Sturm sequences for seven atoms in a Kerr cavity with seven excitations

A boson a and a spin 7/2 have H = Ua†²a² + δa†a + g(a†S⁻ + aS⁺), with a†a + Sᶻ = 7/2. Enclose the two lowest levels E₀ and E₁ for
  (a) U = 3, δ = −3, g = 1
  (b) U = 1, δ = 2, g = 3
  (c) U = 3, δ = 4, g = 3
  (d) U = 2, δ = 4, g = 3

Bounds are rounded outwards (lower ones down, upper ones up), and square roots are rounded up. Percentages come from the rounded numbers as printed, and are rounded up.

(a) In the states with k photons, for k = 0 to 7, H is tridiagonal, and the squared element from k to k + 1 is cₖ = g²(k + 1)(7 − k)(k + 1). The diagonal is d = (0, −3, 0, 9, 24, 45, 72, 105), and c = (7, 24, 45, 64, 75, 72, 49). With √c ≤ (2.7, 4.9, 6.8, 8, 8.7, 8.5, 7), Gershgorin gives E₀ ≥ −11.7. Gaussian elimination writes H − E as a sum of squares, weighted by the pivots q₀ = d₀ − E and qₖ₊₁ = dₖ₊₁ − E − cₖ/qₖ. By Sylvester's law of inertia, as many are negative as there are levels below E. They are exact fractions, shown rounded:
E | pivots (rounded) | levels below E
−8.4 | 8.40, 4.57, 3.14, 3.09, 11.68, 46.98, 78.87, 112.78 | 0
−8.3 | 8.30, 4.46, 2.91, 1.86, −2.08, 89.29, 79.49, 112.68 | 1
−1.6 | 1.60, −5.78, 5.76, 2.78, 2.59, 17.68, 69.53, 105.90 | 1
−1.5 | 1.50, −6.17, 5.39, 2.15, −4.21, 64.31, 72.38, 105.82 | 2
So −8.4 < E₀ < −8.3 and −1.6 < E₁ < −1.5. E₁ − E₀ is 6.8 to within 1.5%.

(b) The diagonal is d = (0, 2, 6, 12, 20, 30, 42, 56), and c = (63, 216, 405, 576, 675, 648, 441). With √c ≤ (8, 14.7, 20.2, 24, 26, 25.5, 21), Gershgorin gives E₀ ≥ −32.2.
E | pivots (rounded) | levels below E
−25.2 | 25.20, 24.70, 22.46, 19.16, 15.14, 10.63, 6.22, 10.32 | 0
−25.1 | 25.10, 24.59, 22.32, 18.95, 14.71, 9.20, −3.32, 214.13 | 1
−11.8 | 11.80, 8.46, −7.73, 76.20, 24.24, 13.95, 7.36, 7.91 | 1
−11.7 | 11.70, 8.32, −8.28, 72.64, 23.77, 13.30, 4.99, −20.69 | 2
So −25.2 < E₀ < −25.1 and −11.8 < E₁ < −11.7. E₁ − E₀ is 13.4 to within 0.8%.

(c) The diagonal is d = (0, 4, 14, 30, 52, 80, 114, 154), and c = (63, 216, 405, 576, 675, 648, 441). With √c ≤ (8, 14.7, 20.2, 24, 26, 25.5, 21), Gershgorin gives E₀ ≥ −20.9.
E | pivots (rounded) | levels below E
−14 | 14.00, 13.50, 12.00, 10.25, 9.80, 25.16, 102.24, 163.69 | 0
−13.9 | 13.90, 13.37, 11.74, 9.41, 4.67, −50.64, 140.70, 164.77 | 1
−1.6 | 1.60, −33.78, 22.00, 13.19, 9.92, 13.56, 67.81, 149.10 | 1
−1.5 | 1.50, −36.50, 21.42, 12.59, 7.75, −5.58, 231.57, 153.60 | 2
So −14 < E₀ < −13.9 and −1.6 < E₁ < −1.5. E₁ − E₀ is 12.4 to within 0.9%.

(d) The diagonal is d = (0, 4, 12, 24, 40, 60, 84, 112), and c = (63, 216, 405, 576, 675, 648, 441). With √c ≤ (8, 14.7, 20.2, 24, 26, 25.5, 21), Gershgorin gives E₀ ≥ −22.9.
E | pivots (rounded) | levels below E
−16.1 | 16.10, 16.19, 14.76, 12.65, 10.58, 12.29, 47.38, 118.79 | 0
−16 | 16.00, 16.06, 14.55, 12.17, 8.67, −1.86, 448.83, 127.02 | 1
−3.9 | 3.90, −8.25, 42.07, 18.27, 12.38, 9.37, 18.73, 92.36 | 1
−3.8 | 3.80, −8.78, 40.40, 17.78, 11.40, 4.58, −53.82, 123.99 | 2
So −16.1 < E₀ < −16 and −3.9 < E₁ < −3.8. E₁ − E₀ is 12.2 to within 0.9%.